Choosing N-representability conditions beyond P, Q and G: 7 electrons in 6 orbitals of the radical C[CH]OC with its C4–H11 bond stretched to 1.75 Å

The radical C₃H₇O (SMILES C[CH]OC, with its heavy atoms numbered from the left), with its C4–H11 bond stretched from 1.10 to 1.75 Å. Bond lengths in Å: C4–H10 1.09. We keep 7 electrons in 6 localized ROHF/6-31G* orbitals of the doublet, and freeze the other 26. Filled in the mean field: 1 = σ(C4–H10), 2 = p(O), 3 = σ(C4–H11). Half filled: 4 = p(C2). Empty: 5 = σ*(C4–H11), 6 = σ*(C4–H10).

H = Σ h_pq E_pq + ½ Σ (pq|rs)(E_pq E_rs − δ_qr E_ps), where E_pq = a_p†a_q + b_p†b_q, and a and b annihilate up and down electrons. Our bounds are for this finite model, defined by these rounded integrals, with h_pq = h_qp, (pq|rs) = (qp|rs) = (rs|pq) and all others zero. Repulsion integrals under 8 were replaced by their mean field. All energies are in millihartree.
h11 = −2847, h22 = −2660, h33 = −2318, h44 = −1757, h55 = −2134, h66 = −1927, h12 = 9, h13 = −81, h14 = −1, h15 = −49, h16 = −234, h23 = 96, h24 = 138, h25 = −31, h34 = −46, h35 = −337, h36 = −40, h45 = −34, h56 = −4
(11|11) = 713, (11|22) = 281, (11|33) = 344, (11|44) = 183, (11|55) = 387, (11|66) = 646, (22|22) = 702, (22|33) = 251, (22|44) = 361, (22|55) = 294, (22|66) = 280, (33|33) = 507, (33|44) = 192, (33|55) = 494, (33|66) = 339, (44|44) = 534, (44|55) = 205, (44|66) = 186, (55|55) = 523, (55|66) = 383, (66|66) = 639
(13|13) = 15, (15|15) = 22, (16|16) = 157, (24|24) = 47, (25|25) = 21, (35|35) = 157, (36|36) = 14, (56|56) = 20
(11|16) = 10, (11|23) = −18, (11|24) = −32, (11|25) = −14, (11|34) = 10, (11|35) = 115, (11|36) = 27, (11|45) = 16, (22|16) = 40, (22|24) = −93, (22|25) = 80, (22|34) = 8, (22|35) = 57, (22|45) = −24, (22|56) = −11, (33|13) = 23, (33|15) = 24, (33|16) = 65, (33|24) = −18, (33|25) = −30, (33|35) = −14, (33|45) = 25, (44|16) = 23, (44|24) = 54, (44|25) = 19, (44|34) = 9, (44|35) = 22, (44|45) = −29, (55|13) = 18, (55|15) = 19, (55|16) = 87, (55|24) = −27, (55|25) = −26, (55|35) = 14, (55|45) = 24, (66|16) = −11, (66|23) = −18, (66|24) = −30, (66|25) = −13, (66|34) = 10, (66|35) = 115, (66|36) = 22, (66|45) = 15
(13|15) = 17, (13|16) = 14, (13|36) = 9, (13|56) = 13, (15|16) = 8, (15|36) = 11, (15|56) = 17, (16|35) = 43, (16|36) = −10, (23|35) = −21, (24|25) = −17, (24|35) = −10, (25|45) = −8, (34|35) = 15, (36|56) = 15

How cheaply can we bound the energy E of the lowest doublet to within 0.3? The variational 2-RDM (two-electron reduced density matrix) lower bound, or bootstrap, is a semidefinite program. Its unknowns are the one- and two-body moments (expectation values), and it minimizes ⟨H⟩ under conditions that the true state meets. The moments that it finds, the minimizer, need not be those of any state. They can be taken real, and averaged over spin rotations. For an open shell, averaging over rotations makes the program smaller but the bound weaker. We start with the sum rules ⟨N⟩ = 7, ⟨E_pq N⟩ = 7⟨E_pq⟩ and ⟨S²⟩ = ¾, and with ⟨O†O⟩ ≥ 0 for every O that removes two electrons (the P condition), adds two (Q) or moves one (G). At each step we try further conditions, going on to larger ones, up to a limit, if none gains much. We shortlist them by their results, and from that list keep the cheapest that meets the target, or else the cheapest that gains at least two thirds as much as the best.

For orbital 1, say, n1 = E11, m1 = 2 − n1, q1 = n1 − 1, S1 is its spin, and z1, s1 and d1 project on zero, single and double occupation. A configuration lists the number of electrons in each orbital. The upper bound comes from a trial state, here the lowest doublet eigenvector, at −10639.083. Its main configurations, with their weights rounded down, are 222100 94.2%, 220120 4.4%, 022102 0.73%, 121111 0.17%, 220210 0.07%, 221110 0.05%. Numbers are computed in floating point unless they are called proved. Proved bounds are rounded outwards. Unproved energies and gains can be off by 1 in their last digit, as we round them so that they add up. Working uses the printed numbers, an expectation value given without working uses the unrounded moments, and a 0 may be a small number rounded.

Step 1. P, Q and G give −10641.172, which leaves a gap of 2.089. We show a few of the moments, rounded, in units of 10⁻⁴. We mostly pick ones that differ a lot from the trial state's, or that a test below depends on.
moment | meaning | trial state | minimizer
d5 | σ*(C4–H11) doubly occupied | 463 | 481
z3 | σ(C4–H11) empty | 461 | 472
S1·S4 | spin correlation of σ(C4–H10) and p(C2) | 0 | 41
S3·S4 | spin correlation of σ(C4–H11) and p(C2) | 0 | 139
S4·S5 | spin correlation of p(C2) and σ*(C4–H11) | 0 | −211
E61² | a pair from σ(C4–H10) to σ*(C4–H10) | −1754 | −1828
E51E63 | electrons from σ(C4–H10) to σ*(C4–H11) and from σ(C4–H11) to σ*(C4–H10) | −83 | −250
Against the trial state, the minimizer changes the terms of H that move no electrons by +2.72. Among the others, it saves most on moving two electrons from σ(C4–H10) and σ(C4–H11) to σ*(C4–H11) and σ*(C4–H10) (−1.23), then a pair from σ(C4–H10) to σ*(C4–H10) (−1.17), then an electron from p(C2) to σ*(C4–H11) (−0.72).

To find the numbered tests, we scan thousands of simple inequalities at the minimizer, and pick a few that it breaks, favouring short ones with a large estimated gain.

(1) An odd number of electrons in p(C2) leaves a net spin. With Y = q4 and T = S4 + 2 S5, Y + 2Tz is odd, so its square is at least 1, and averaging over rotations gives 3Y² + 4T² ≥ 3.
⟨Y²⟩ = ⟨1 − s4⟩ = 10000 − 9972 = 28
⟨T²⟩ = ⟨¾ s4 + 3 s5 + 4 S4·S5⟩ = ¾(9972) + 3(25) + 4(−211) = 6710
⟨3Y² + 4T² − 3⟩ = 3(28) + 4(6710) − 30000 = −3076, which is impossible. The trial state gives 446.

Erdahl's T2 condition is ⟨O†O + OO†⟩ ≥ 0 for any sum O of products of a creator followed by two annihilators. The three-body terms cancel. T2′ extends T2 by letting each of its two squares add its own single annihilators, on any of the same orbitals, to O.
(2) This tests the spins and occupations of σ(C4–H11) and p(C2) with the T2′ operators u = a3E34 and v = m3a4, writing (u,v) for ⟨u†v + vu†⟩.
(u,u) = ⟨m3 − z3 − 2 S3·S4⟩ = 973 − 472 − 2(139) = 223
(v,v) = ⟨m3 + 2 z3⟩ = 973 + 2(472) = 1917
(u,v) = ⟨½ m3 + z3⟩ = ½(973) + 472 = 958.5
For O = 2u − v, (O,O) = 4(223) + 1917 − 4(958.5) = −1025, which is impossible. The trial state gives 102.

T1 is like T2, but for products of three annihilators. Braces limit O to some orbitals. Three sets in braces give the orbitals for each of O's three factors. We can ask that a few orbitals have a positive reduced density matrix, with only the electron numbers and spins that the other orbitals can complete. Its higher moments are new unknowns, shared with any other condition on those orbitals.
A condition's cost is its number of Lagrange multipliers: one for an equation or inequality, and r(r + 1)/2 for each spin block with r rows, which makes 2034 for P, Q and G. Its least eigenvalue is that of its matrix at the current minimizer, in the moments' units, with a row for each distinct product of operators. Its gain is the rise in the bound when we add it and solve again. A density matrix has a row for each allowed state. Higher moments are chosen to make the least eigenvalue as large as possible, even where kept conditions share them.
To search for good orbitals for a type of condition, we estimate the gains of many choices, solve with up to three of the most promising, and list the best. Other candidates may just take the orbitals of a numbered test. In all we solve with 12 conditions, and list 6.
condition | cost | least eigenvalue | gain
density matrix of {3,4} | 15 | −66 | 0.076
density matrix of {4,5} | 15 | −32 | 0.207
(1) for every choice of orbitals | 30 | – | 0.143
T2 on {4,5} | 39 | −128 | 0.190
T1 on {1,3,5,6} | 220 | −25 | 0.792
T1 on {3,6}{5,6}{1,4,5,6} | 238 | −168 | 0.729
We keep T1 on {1,3,5,6}, and the gap falls to 1.297.

Step 2.
moment | meaning | trial state | minimizer
d5 | σ*(C4–H11) doubly occupied | 463 | 475
S1·S4 | spin correlation of σ(C4–H10) and p(C2) | 0 | 42
S3·S4 | spin correlation of σ(C4–H11) and p(C2) | 0 | 158
S4·S5 | spin correlation of p(C2) and σ*(C4–H11) | 0 | −230
E54 | an electron from p(C2) to σ*(C4–H11) | −49 | 94

(3) Let T = S4 + S5 + S6, the spin of p(C2), σ*(C4–H11) and σ*(C4–H10), and X = s4 − s5 − s6. If just 4 is singly occupied, X = 1 and a spin is left over, so T² ≥ ¾. Otherwise X ≤ 0. So T² ≥ ¾X.
⟨T² − ¾X⟩ = ⟨(3/2) s5 + (3/2) s6 + 2 S4·S5 + 2 S4·S6 + 2 S5·S6⟩ = (3/2)(32) + (3/2)(20) + 2(−230) + 2(40) + 2(−13) = −328, which is impossible. The trial state gives 63. Mixing in 328/391 ≈ 84% of the trial state would repair it, so alone it can close at most that much of the gap.

(4) The spin of p(C2) can couple to σ(C4–H10) only while that holds one electron, and S1·S4 is −¾ in a singlet and ¼ in a triplet. So S1·S4 ≤ ¼ s1.
⟨¼ s1 − S1·S4⟩ = ¼(21) − 42 ≈ −37, which is impossible. The trial state gives 5.5.

We solve with 15 conditions, and list 9.
condition | cost | least eigenvalue | gain
(3) alone | 1 | – | 0.153
density matrix of {1,4} | 15 | −18 | 0.031
T1 on {4}{2,3}{4,5} | 24 | −193 | 0.337
(4) for every choice of orbitals | 30 | – | 0.253
T1 on {3,4,5} | 37 | −190 | 0.321
T2 on {4,5} | 39 | −137 | 0.223
density matrix of {3,4,5} | 104 | −19 | 0.366
density matrices of {1,3,4} and {3,4,5} | 208 | −19 | 0.368
T1 on {3,6}{5,6}{1,4,5,6} | 238 | −189 | 0.274
We keep T1 on {4}{2,3}{4,5}, and the gap falls to 0.960.

Step 3. The unit is now 10⁻⁵.
moment | meaning | trial state | minimizer
d6 | σ*(C4–H10) doubly occupied | 792 | 822
S1·S4 | spin correlation of σ(C4–H10) and p(C2) | 0 | 145
S3·S4 | spin correlation of σ(C4–H11) and p(C2) | 0 | −126
S5·S6 | spin correlation of σ*(C4–H11) and σ*(C4–H10) | −112 | −133
E61E53 | electrons from σ(C4–H10) to σ*(C4–H10) and from σ(C4–H11) to σ*(C4–H11) | −6790 | −7397

(5) The spin of σ*(C4–H10) can't pair fully with σ(C4–H10) and σ*(C4–H11) at once. They have spin j ≤ 1, and its product with a spin ½ is at least −(j + 1)/2. So S6·(S1 + S5) ≥ −s6.
⟨s6 + S1·S6 + S5·S6⟩ = 188 + (−93) + (−133) = −38, which is impossible. The trial state gives 7.9. So alone it can close at most 38/45.9 ≈ 83% of the gap.

(6) An odd number of electrons in σ(C4–H10), p(C2) and σ*(C4–H10) leaves a net spin. With Y = m1 + q4 − n6 and T = S1 − S4 + S6, Y + 2Tz is odd, so 3Y² + 4T² ≥ 3.
⟨Y²⟩ = ⟨1 + m1 + n6 + 2 z1 − s4 + 2 d6 + 2 m1q4 − 2 m1n6 − 2 q4n6⟩ = 100000 + 1862 + 1832 + 2(830) − 99765 + 2(822) + 2(113) − 2(3428) − 2(103) = 397
⟨T²⟩ = ⟨¾ s1 + ¾ s4 + ¾ s6 − 2 S1·S4 + 2 S1·S6 − 2 S4·S6⟩ = ¾(201) + ¾(99765) + ¾(188) − 2(145) + 2(−93) − 2(98) = 74443.5
⟨3Y² + 4T² − 3⟩ = 3(397) + 4(74443.5) − 300000 = −1035, which is impossible. The trial state gives 938.

Doublet or quartet limits O to that spin.
We solve with 32 conditions, and list 12. From a long list like this one we also drop some at random, but never the best of all.
condition | cost | least eigenvalue | gain
(5) alone | 1 | – | 0.049
density matrix of {4,5} | 15 | −29 | 0.009
T2 on {1,4} | 39 | −95 | 0.000
(6) for every choice of orbitals | 60 | – | 0.016
(5) for every choice of orbitals | 60 | – | 0.053
density matrices of {1,3,6} and {1,5,6} | 208 | −2.2 | 0.175
T1 on {1,3,4,6} | 220 | −259 | 0.087
density matrices of {1,3,5}, {1,3,6} and {1,5,6} | 312 | −2.5 | 0.185
quartet T2 on {1,2,3,5,6}†{1,5,6}{3,5,6} | 465 | −43 | 0.200
density matrix of {2,3,4,5} | 846 | −4.9 | 0.424
T1 on {1,3,4,5,6} | 875 | −371 | 0.224
T2′ on {1,2,3,4,5}†{1,5}{5,6} | 1248 | −265 | 0.132
We keep the density matrix of {2,3,4,5}, and the gap falls to 0.536.

Step 4.
moment | meaning | trial state | minimizer
d6 | σ*(C4–H10) doubly occupied | 792 | 812
S1·S4 | spin correlation of σ(C4–H10) and p(C2) | 0 | 68
S4·S5 | spin correlation of p(C2) and σ*(C4–H11) | −2 | −76
S5·S6 | spin correlation of σ*(C4–H11) and σ*(C4–H10) | −112 | −123
E61E53 | electrons from σ(C4–H10) to σ*(C4–H10) and from σ(C4–H11) to σ*(C4–H11) | −6790 | −7333
Against the trial state, the minimizer changes the terms of H that move no electrons by +1.15. Among the others, it saves most on moving two electrons from σ(C4–H10) and σ(C4–H11) to σ*(C4–H11) and σ*(C4–H10) (−0.46), then a pair from σ(C4–H11) to σ*(C4–H11) (−0.28).

(7) W = 2 S5·S6 + S1·S6 vanishes unless σ*(C4–H10) has an unpaired electron. If only orbital 5 has one too, W ≥ −3/2, and if only 1 has, W ≥ −¾. If both have, W is ¾ in the quartet and −¾ ± ½√3 in the doublets. So, rounding down, W ≥ −(13/8) s6.
⟨(13/8) s6 + 2 S5·S6 + S1·S6⟩ = (13/8)(200) + 2(−123) + (−94) = −15, which is impossible. The trial state gives 19.9. So alone it can close at most 15/34.9 ≈ 43% of the gap.

We solve with 12 conditions, and list 7.
condition | cost | least eigenvalue | gain
(7) alone | 1 | – | 0.004
density matrix of {1,5,6} | 104 | −1.9 | 0.080
T1 on {1,3}{4,5}{4,6} | 126 | −273 | 0.057
T1 on {1,4,5,6} | 220 | −216 | 0.039
density matrices of {1,3,5}, {1,4,5}, {1,5,6} and {3,5,6} | 416 | −22 | 0.145
T2 on {1,5,6} | 423 | −12 | 0.025
density matrix of {1,3,5,6} | 846 | −1.3 | 0.295
We keep the density matrix of {1,3,5,6}, and the gap falls to 0.241.

These four additions cost 1936, and meet the target. Leaving out each addition in turn would lose 0.000, 0.000, 0.405 and 0.295. So T1 on {1,3,5,6}, the costliest that the target can spare, could now be dropped, which would save 220 and leave a gap of 0.241. For comparison, P, Q and G would leave 0.429 with all of T1 at a cost of 2695, or 0.030 with all of T2′ at a cost of 30201.

For the member of the multiplet with Sz = S, which S₊ annihilates, instead of the average over rotations, P, Q and G alone would cost 5772 and leave an energy gap of 1.509.

For the conditions that we kept, the Lagrange multipliers write H as a constant plus terms with nonnegative expectation values (a sum-of-squares certificate, too long to print). Rounding them and the trial state, checking in exact arithmetic and rounding the result outwards proves −10639.325 ≤ E ≤ −10639.083.
Evaluating the certificate in the trial state shows where the remaining gap is, rounded so as to add up: 0.004 in P, 0.017 in Q, 0.129 in G, 0.044 in the density matrix of {2,3,4,5} and 0.047 in the density matrix of {1,3,5,6}. The other conditions have under 0.001 each.